Entropy of the four-colouring problem on the simple cubic lattice

The infinite simple cubic lattice has a site at each integer (x,y,z). Bonds join sites that differ by (1,0,0), (0,1,0) or (0,0,1). Each site has one of the colours a, b, c, d, and δᵢⱼ is 1 for equal colours and 0 otherwise. The Boltzmann weight has a factor (1 − δᵢⱼ) for each bond. Z sums these weights on a box of N sites with free boundaries. Bound p = lim (ln Z)/N, the entropy per site.

Bounds are rounded outwards (lower ones down, upper ones up), and the gaps between them come from the printed numbers.

Label sublattices by x + y + z mod 2, and give the states a, b, c, d independent probabilities (1/2, 0, 0, 1/2) on sublattice 0; (0, 1/2, 1/2, 0) on sublattice 1, which breaks no exclusion. No state has an entropy above p, so p ≥ 0.6931.

Order the sites by z, then y, then x, and write the weight as a product of one factor W per site, which depends on that site and on a few earlier ones, its shield. Summing over the last site turns its W into a number R(shield), and so on backwards, so each site multiplies Z by between min R and max R. Moving a positive factor from some sites in one W to their translates in another leaves p unchanged, and can make R more even. Site 0 is the origin, and its shield is the first k of 1, 2, … = (−1,0,0), (0,−1,0), (0,0,−1), (1,−1,0), (0,1,−1), (1,0,−1), (1,1,−1), (2,−1,0), (0,2,−1), (−1,1,−1), (2,0,−1). Shield states are listed up to permuting the colours. States that break an exclusion within the shield cannot occur, and are left out.

With nothing moved, only the sites that interact with site 0 matter.
W = (1 − δ₀₁)(1 − δ₀₂)(1 − δ₀₃), so R(aaa) = 3, R(aab) = R(aba) = R(abb) = 2, R(abc) = 1.
Hence 1 ≤ e^p ≤ 3, and 0.000 ≤ p ≤ 1.099.

At k = 4, move factors from 1,2 to 0,4.
With the exclusion already obeyed on 2–4, W = (1 − δ₀₁)(1 − δ₀₂)(1 − δ₀₃) · (3/2)^(δ₀₄ − δ₁₂), so R(aaab) = 7/3, R(aabb) = 4/3, R(aabc) = 5/3, R(abaa) = R(abba) = 2, R(abac) = R(abbc) = 3/2 + 1 = 5/2, R(abca) = R(abcc) = 1, R(abcd) = 3/2.
Hence 1 ≤ e^p ≤ 5/2, and 0.000 ≤ p ≤ 0.917.

Next, arbitrary moved factors are optimized for each side separately, the lower one by a local search. The upper bound is then the Markov entropy decomposition, which replaces the entropy per site by that of a site given its shield. Gaps are relative to Δ ≈ 0.737, the midpoint of the best bounds.
k | shield states | p ≥ | p ≤ | gap/Δ | time
3 | 5 | 0.000 | 1.099 | 149% | 0.04 s
4 | 10 | 0.000 | 0.882 | 120% | 0.04 s
5 | 26 | 0.000 | 0.882 | 120% | 0.05 s
6 | 74 | 0.000 | 0.791 | 107% | 0.07 s
7 | 170 | 0.000 | 0.791 | 107% | 0.08 s
8 | 506 | 0.000 | 0.791 | 107% | 0.2 s
9 | 1,514 | 0.000 | 0.791 | 107% | 0.3 s
10 | 4,538 | 0.000 | 0.791 | 107% | 1 s
11 | 13,610 | 0.000 | 0.780 | 106% | 2 s

The local search found no better lower bound with the larger shields, to the digits shown. No lower bound in the table beats the product state's, so the result is 0.6931 ≤ p ≤ 0.780. The Bethe approximation, 0.7115, is not excluded by the bounds. At k = 8, the upper bound is 1.099 with nothing moved, no better with one-site factors, 0.794 with pairs and 0.791 with triples, as with all factors.